Stability against breakup of a biexciton with hole masses 8 and 1 and electron mass 1

Four point charges move in continuous three-dimensional space, with H = Σ pᵢ²/2mᵢ + Σᵢ<ⱼ qᵢqⱼ/rᵢⱼ and ħ = 1. Particles 1 to 4 have charges +1, +1, −1, −1 and masses 8, 1, 1, 1. E is the bottom of the spectrum, at zero total momentum, with identical particles symmetric in space. Labels such as 13 name groups of particles. Is there a bound state, and by how much?

All bounds are rounded outwards (lower ones down, upper ones up), with T and the required −V rounded up. Percentages come from the printed numbers and, except the first trial function's, are rounded down.

By the HVZ theorem the continuum starts at the lowest breakup into two fragments. A trial energy proves binding only against lower bounds on those. A fragment with no attraction counts as 0, and a pair with attraction −g/r and ν = 1/mᵢ + 1/mⱼ has −g²/(2ν). Triples are bounded below by a verified local energy (Barta) or by their pairs. Upper bounds come from Gaussians or from their own breakups. Rounded outwards:
13, 14: g = 1, ν = 1.125, energy [−0.44445, −0.44444]
23, 24: g = 1, ν = 2, energy −0.25
123, 124: [−0.44521, −0.44444], not shown to be below its pair 13
134: [−0.46899, −0.46648], at least 4.9% below its pair 13
234: [−0.26380, −0.26200], at least 4.8% below its pair 23

The breakups, up to symmetry, are:
fragments | their charges | energy
13 + 24 | 0, 0 | [−0.69445, −0.69444]
134 + 2 | −1, +1 | [−0.46899, −0.46648]
123 + 4 | +1, −1 | [−0.44521, −0.44444]
234 + 1 | −1, +1 | [−0.26380, −0.26200]
12 + 34 | +2, −2 | 0
The lowest is 13 + 24.

A first trial function is exp(−Σ aᵢⱼrᵢⱼ²), with a₁₃ = a₁₄ = 0.10, a₂₃ = a₂₄ = 0.029 and the rest zero. Its kinetic energy is (3/2)Σaν ≈ (3/2)(2 × 0.10 × 1.125 + 2 × 0.029 × 2) ≈ 0.512. Each ⟨1/r⟩ is √(8/(πΩ)), where Ω is the pair's resistance in a network of conductances aᵢⱼ: Ω₁₂ = 22.24, Ω₁₃ = Ω₁₄ = 8.876, Ω₂₃ = Ω₂₄ = 21.12, Ω₃₄ = 15.50. The potential energy is 0.3384 − 2 × 0.5356 − 2 × 0.3472 + 0.4053 ≈ −1.022. The total, about −0.510, is 27% short of −0.69445.

Sums of such Gaussians, symmetrized and with every aᵢⱼ locally optimized as a random search adds terms, under a growing cap on their widths, give in ball arithmetic the upper bounds U. Margins are relative, and rounded down.
Gaussians | U | margin below −0.69445 | seconds
1 | −0.596 | −14.2% | 0.03
3 | −0.681 | −1.94% | 0.09
8 | −0.711 | 2.38% | 0.3
20 | −0.72222 | 3.99% | 1
60 | −0.72435 | 4.30% | 2.5
200 | −0.72452 | 4.33% | 12

U first passes −0.69445 with eight Gaussians. The system is bound, by at least 0.0300. A separate splitting of H into triples gives E ≥ −0.8277, so the binding energy is at most 0.134.

In the last trial state (⟨1/r⟩ is rounded so as to raise the energy, and ⟨r⟩ is uncertified):
pairs | qᵢqⱼ | ⟨1/r⟩ | ⟨r⟩ | ⟨r⟩ of the pair alone
12 | +1 | 0.31604 | 4.07 | –
13, 14 | −1 | 0.64116 | 2.67 | 1.69
23, 24 | −1 | 0.40536 | 3.67 | 3.00
34 | +1 | 0.32798 | 4.05 | –
Its potential energy is thus V ≤ −1.4490, and its kinetic energy is found to be T ≤ 0.44805/m₁ + 0.13378/m₂ + 0.26738/m₃ + 0.26738/m₄. For other masses the same state, best dilated, gives E ≤ −V²/(4T). That proves binding if it's below each breakup whose fragments don't have opposite charges, since a 1/r tail binds any that do. For example:
change | T | E ≤ | those breakups ≥ | verdict
m₁ × 0.8 | 0.73855 | −0.7107 | −0.6825 (13 + 24) | bound
m₁ × 1.25 | 0.71335 | −0.7358 | −0.7046 (13 + 24) | bound
m₂ × 0.8 | 0.75800 | −0.6924 | −0.6667 (13 + 24) | bound
m₂ × 1.25 | 0.69780 | −0.7522 | −0.7223 (13 + 24) | bound
m₃ × 0.8 | 0.79140 | −0.6632 | −0.6667 (14 + 23) | undecided
m₃ × 1.25 | 0.67108 | −0.7821 | −0.7906 (13 + 24) | undecided
m₃ and m₄ × 0.8 | 0.85824 | −0.6116 | −0.5859 (13 + 24) | bound
m₃ and m₄ × 1.25 | 0.61760 | −0.8499 | −0.8184 (13 + 24) | bound
At the original masses it's enough that −V ≥ 1.4187 > √(4 × 0.72455 × 0.69445). The repulsions add up to at most 0.6441 and can only raise thresholds, so they could all be 4.7% stronger.

Suppose that only one level of the trial state's symmetry lay below ρ = −0.69445, which isn't proved. With the state's variance of 0.0111 and ρ − U ≥ 0.0300, Temple's inequality would give E ≥ −0.7245235 − 0.0111/0.0300 ≥ −1.095, no better than −0.8277. A further calculation, which weights the residual by the inverse kinetic energy (Lehmann and Goerisch), would give −0.724917. Without the hypothesis, this shows only that some level lies between that value and ρ.